Cutting a C₂₂H₁₆ hydrocarbon with four hexagons into fragments: lower bounds in the Hubbard model

The molecule is C₂₂H₁₆, with the SMILES C=Cc1c2ccccc2cc2c(-c3ccccc3)cccc12. Its 22 carbons, numbered in that order, have one π orbital each, and the 25 bonds are 1–2–…–18, 19–20–21–22, 3–22, 4–9, 11–22, 12–19 and 13–18. The Hamiltonian is H = −Σ tᵢⱼhᵢⱼ + U Σ nᵢ↑nᵢ↓, where hᵢⱼ = Σσ (c†ᵢσ cⱼσ + h.c.) hops along a bond. The hopping tᵢⱼ is 1.1 on 1–2, 0.9 on 2–3 and 12–13, and 1 on the other bonds, with U = 6.

We bound E₀, the lowest energy of this finite lattice model with 22 π electrons, using interacting pieces of at most six atoms.

Bounds are rounded outwards (lower ones down, upper ones up, after a tiny safety margin that can shift even round values). Gaps and percentages come from the printed numbers.

From above, the best determinant found, which breaks spin symmetry with |n↑ − n↓| up to 0.93, gives −7.982 and a matrix-product state of bond dimension 300 gives E₀ ≤ −10.284, with a hopping energy of −19.1. For a lower bound, put xᵢ = nᵢ − 1 and qᵢ = xᵢ²/2. Since Σxᵢ = 0, the on-site terms equal 6Σqᵢ. If H is cut into pieces, E₀ is at least the sum of their lowest eigenvalues, each taken over all electron numbers N and spins S (Anderson's bound).

Start with the bonds. Each term is shared equally among those of the 25 pieces that contain it. Like pieces share a row.

piece | how many | N, S | energy ≥
−1.1h₁₂ + 6q₁ + 3q₂ | 1 | 2, 0 | −0.8969
−0.9h₂₃ + 3q₂ + 2q₃ | 1 | 2, 0 | −0.9415
−h₃₄ + 2(q₃ + q₄) | 5 | 2, 0 | −1.2361
−h₄₅ + 2q₄ + 3q₅ | 8 | 2, 0 | −1.1085
−h₅₆ + 3(q₅ + q₆) | 9 | 2, 0 | −1.0001
−0.9h₁₂,₁₃ + 2(q₁₂ + q₁₃) | 1 | 2, 0 | −1.0592

So E₀ ≥ −0.8969 − 0.9415 − 5×1.2361 − 8×1.1085 − 9×1.0001 − 1.0592 = −26.9470. The pieces' ground states disagree: ⟨q₂⟩ is 0.071 in {1, 2} but 0.107 in {2, 3} (the symmetry-averaged trial state has 0.061). Moving a little of a term to the piece where it contributes the higher energy raises the sum.

The next table tunes the shares, then adds a free-electron piece that spans the whole graph (its minimum is −Σ|one-electron levels|), and then lets overlapping pieces trade terms Sᵢ·Sⱼ, xᵢxⱼ and longer hops that cancel in the sum. A piece that lies inside a larger one is dropped. A linking piece is a bond that those rings miss, with its neighbours if that makes at most six.

pieces | how many | atoms in each | equal | tuned | free piece | trades | gap/hopping energy | seconds
bonds | 25 | 2 | −26.95 | −26.75 | −22.39 | −22.39 | 63% | 4.5
stars (an atom and its neighbours) | 21 | 3–4 | −15.62 | −12.90 | −12.90 | −12.78 | 13% | 7.6
connected triples | 35 | 3 | −17.22 | −14.87 | −14.87 | −14.83 | 24% | 13
hexagons with linking pieces | 6 | 5–6 | −12.89 | −12.28 | −12.28 | −12.14 | 9.7% | 19
connected sets of four | 58 | 4 | −16.93 | −12.40 | −12.40 | −12.08 | 9.4% | 96
bonds with all their neighbours | 24 | 4–6 | −15.10 | −11.93 | −11.93 | −11.63 | 7.0% | 65

For the bonds with all their neighbours, the three steps remove 66%, 0% and 6% of the equal shares' gap. The connected sets of four end above the hexagons with linking pieces, although the latter have up to six atoms.

Here is a whole certificate on the hexagons with linking pieces, with the shares from the column “tuned” rounded. A piece's slack is its mean in the trial state less its bound.

piece | copies | N, S | energy ≥ | slack
−1.1h₁₂ − 0.9h₂₃ − 0.7h₃₄ − 0.6h₃,₂₂ + 6(q₁ + q₂) + 4.9q₃ + 1.1q₄ + 0.2q₂₂ | 1 | 5, 1/2 | −1.750 | 0.251
−0.3(h₃₄ + h₄₉) − 0.4h₃,₂₂ − (h₉,₁₀ + h₁₀,₁₁) − 0.5h₁₁,₂₂ + 1.1q₃ + 1.5q₄ + 2.8q₉ + 6q₁₀ + 2.9q₁₁ + 2.3q₂₂ | 1 | 6, 0 | −1.929 | 0.538
−(h₄₅ + h₅₆ + h₆₇ + h₇₈ + h₈₉) − 0.7h₄₉ + 3.4q₄ + 6(q₅ + q₆ + q₇ + q₈) + 3.2q₉ | 1 | 6, 0 | −2.811 | 0.451
−0.8h₁₁,₁₂ − 0.9h₁₂,₁₃ − 0.5h₁₂,₁₉ − 0.4(h₁₃,₁₄ + h₁₃,₁₈) + q₁₁ + 6q₁₂ + 5.5q₁₃ + 0.4(q₁₄ + q₁₈) + 0.2q₁₉ | 1 | 6, 0 | −1.374 | 0.367
−0.2h₁₁,₁₂ − 0.5(h₁₁,₂₂ + h₁₂,₁₉) − (h₁₉,₂₀ + h₂₀,₂₁ + h₂₁,₂₂) + 2.1q₁₁ + 5.8q₁₉ + 6(q₂₀ + q₂₁) + 3.5q₂₂ | 1 | 6, 0 | −2.007 | 0.337
−0.6(h₁₃,₁₄ + h₁₃,₁₈) − (h₁₄,₁₅ + h₁₅,₁₆ + h₁₆,₁₇ + h₁₇,₁₈) + 0.5q₁₃ + 5.6(q₁₄ + q₁₈) + 6(q₁₅ + q₁₆ + q₁₇) | 1 | 6, 0 | −2.420 | 0.063

So E₀ ≥ −1.750 − 1.929 − 2.811 − 1.374 − 2.007 − 2.420 = −12.291. The slacks add up to 2.007, which is this certificate's gap, and 27% of that lies in the piece on {3, 4, 9, 10, 11, 22}. The best entry in the table of all the cuts gives −11.63 ≤ E₀ ≤ −10.284.